Bottom of the lowest band, from local energies, in a monoclinic lattice with space group P2₁/m

A particle in the infinite continuum has H = −∇² + V, where

V = −1.5 C₁ + 1.5 C₂ + 1.5 C₃
C₁ = cos x
C₂ = cos z
C₃ = sin x sin y

The coordinates are the phases bᵢ·r of the cell's reciprocal basis, so ∇² = ∂x² + 0.5∂x∂z + 1.25∂y² + 1.5∂z², with energies in units of ħ²b₁²/2m. Reciprocal vectors G = (h, j, l) have integer entries, and |G|² = h² + 0.5hl + 1.25j² + 1.5l². Bound the least energy E₀, which is measured from V's mean.

Bounds are rounded outwards (lower ones down, upper ones up). Percentages come from the printed numbers.

Term by term V ≥ −(1.5×1 + 1.5×1 + 1.5×1) = −4.5, and subdividing the cell proves V ≥ v = −3.63. To improve on E₀ ≥ −3.63, write H = (∇ + ∇S)†·(∇ + ∇S) + ε, with S real and periodic. Here ε = V + ∇²S − |∇S|² is the local energy of exp(−S). The first term is nonnegative and annihilates exp(−S), so min ε ≤ E₀ ≤ max ε (Barta).

Build S from C₁, C₂ and C₃. Each symmetrized wave C below has −∇²C = tC, so its coefficient in ∇Cᵢ·∇Cⱼ is that in CᵢCⱼ times (tᵢ + tⱼ − t)/2.

wave | t | size at most
C₁ | 1 | 1
C₂ | 1.5 | 1
C₃ | 2.25 | 1
C₄ = cos(x − z) | 2 | 1
C₅ = cos(x + z) | 3 | 1
C₆ = sin(x − z) sin y | 3.25 | 1
C₇ = cos 2x | 4 | 1
C₈ = sin(x + z) sin y | 4.25 | 1
C₉ = cos 2y | 5 | 1
C₁₀ = sin 2x sin y | 5.25 | 1
C₁₁ = cos 2z | 6 | 1
C₁₂ = cos 2x cos 2y | 9 | 1

C₁² = 1/2 + (1/2) C₇, so |∇C₁|² = 1/2 − (1/2) C₇
C₁C₂ = (1/2) C₄ + (1/2) C₅, so ∇C₁·∇C₂ = (1/8) C₄ − (1/8) C₅
C₁C₃ = (1/2) C₁₀, so ∇C₁·∇C₃ = −(1/2) C₁₀
C₂² = 1/2 + (1/2) C₁₁, so |∇C₂|² = 3/4 − (3/4) C₁₁
C₂C₃ = (1/2) C₆ + (1/2) C₈, so ∇C₂·∇C₃ = (1/8) C₆ − (1/8) C₈
C₃² = 1/4 − (1/4) C₇ − (1/4) C₉ + (1/4) C₁₂, so |∇C₃|² = 9/16 − (1/16) C₇ + (1/16) C₉ − (9/16) C₁₂

For S = s₁C₁ + s₂C₂ + s₃C₃, ε has mean −0.5 s₁² − 0.75 s₂² − 0.5625 s₃², and its terms include C₁ times −1.5 − s₁, C₂ times 1.5 − 1.5 s₂ and C₃ times 1.5 − 2.25 s₃.

The coefficients −1.5, 1 and 2/3 would make ∇²S cancel V. Tuned for a term-by-term estimate, S = −0.073 C₁ + 0.38 C₂ + 0.66 C₃ gives
ε = −0.3559895 − 1.427 C₁ + 0.93 C₂ + 0.015 C₃ + 0.006935 C₄ − 0.006935 C₅ − 0.0627 C₆ + 0.0298895 C₇ + 0.0627 C₈ − 0.027225 C₉ − 0.04818 C₁₀ + 0.1083 C₁₁ + 0.245025 C₁₂.
The waves add up to at most 2.970 in size, so E₀ ≥ −3.33.

Tuned for the true minimum, S = −0.65 C₁ + 0.53 C₂ + 0.42 C₃ gives
ε = −0.52115 − 0.85 C₁ + 0.705 C₂ + 0.555 C₃ + 0.086125 C₄ − 0.086125 C₅ − 0.05565 C₆ + 0.222275 C₇ + 0.05565 C₈ − 0.011025 C₉ − 0.273 C₁₀ + 0.210675 C₁₁ + 0.099225 C₁₂.
Subdivision proves −1.84 ≤ ε ≤ 1.8 everywhere.

Since min ε is concave in S, it can be maximized numerically, and then proved by subdivision. The listed waves join S in order of their terms' sizes in the last ε above. The shortfall is measured from the upper end of −1.4283 ≤ E₀ ≤ −1.4282, which Ritz's method and a Schur complement give in 616 fully symmetric functions (the ground state is positive, so it has that symmetry).

waves in S | rounded coefficients of C₁, C₂, C₃ | E₀ ≥ | relative shortfall | time
C₁, C₂ and C₃ | −0.64, 0.53, 0.42 | −1.830 | 28% | 61 ms
+ C₇, C₁₀ | −0.80, 0.54, 0.47 | −1.779 | 25% | 0.1 s
+ C₄, C₁₁, C₁₂ | −0.84, 0.67, 0.54 | −1.583 | 11% | 0.3 s
+ C₅, C₆, C₈, C₉ | −0.85, 0.70, 0.52 | −1.528 | 7.0% | 1.4 s
+ 12 more from the previous row's ε | −0.93, 0.77, 0.56 | −1.477 | 3.4% | 0.8 s
+ 24 more from the previous row's ε | −1.0, 0.81, 0.58 | −1.447 | 1.3% | 1.5 s

Add one wave to C₁, C₂ and C₃ and optimize again, for six of the nine others. C₄ with a rounded coefficient of 0.050 gives E₀ ≥ −1.763 (removing 17% of the shortfall), C₅ with −0.046 gives −1.762 (17%), C₁₀ with −0.030 gives −1.798 (8.0%) and C₁₁ with 0.038 gives −1.725 (26%). C₇ and C₁₂ each remove little or nothing.

Second-order perturbation theory gives −1.5²×(1/2)/1 − 1.5²×(1/2)/1.5 − 1.5²×(1/4)/2.25 ≈ −2.125, which is provably too low, by about 49% of |E₀|.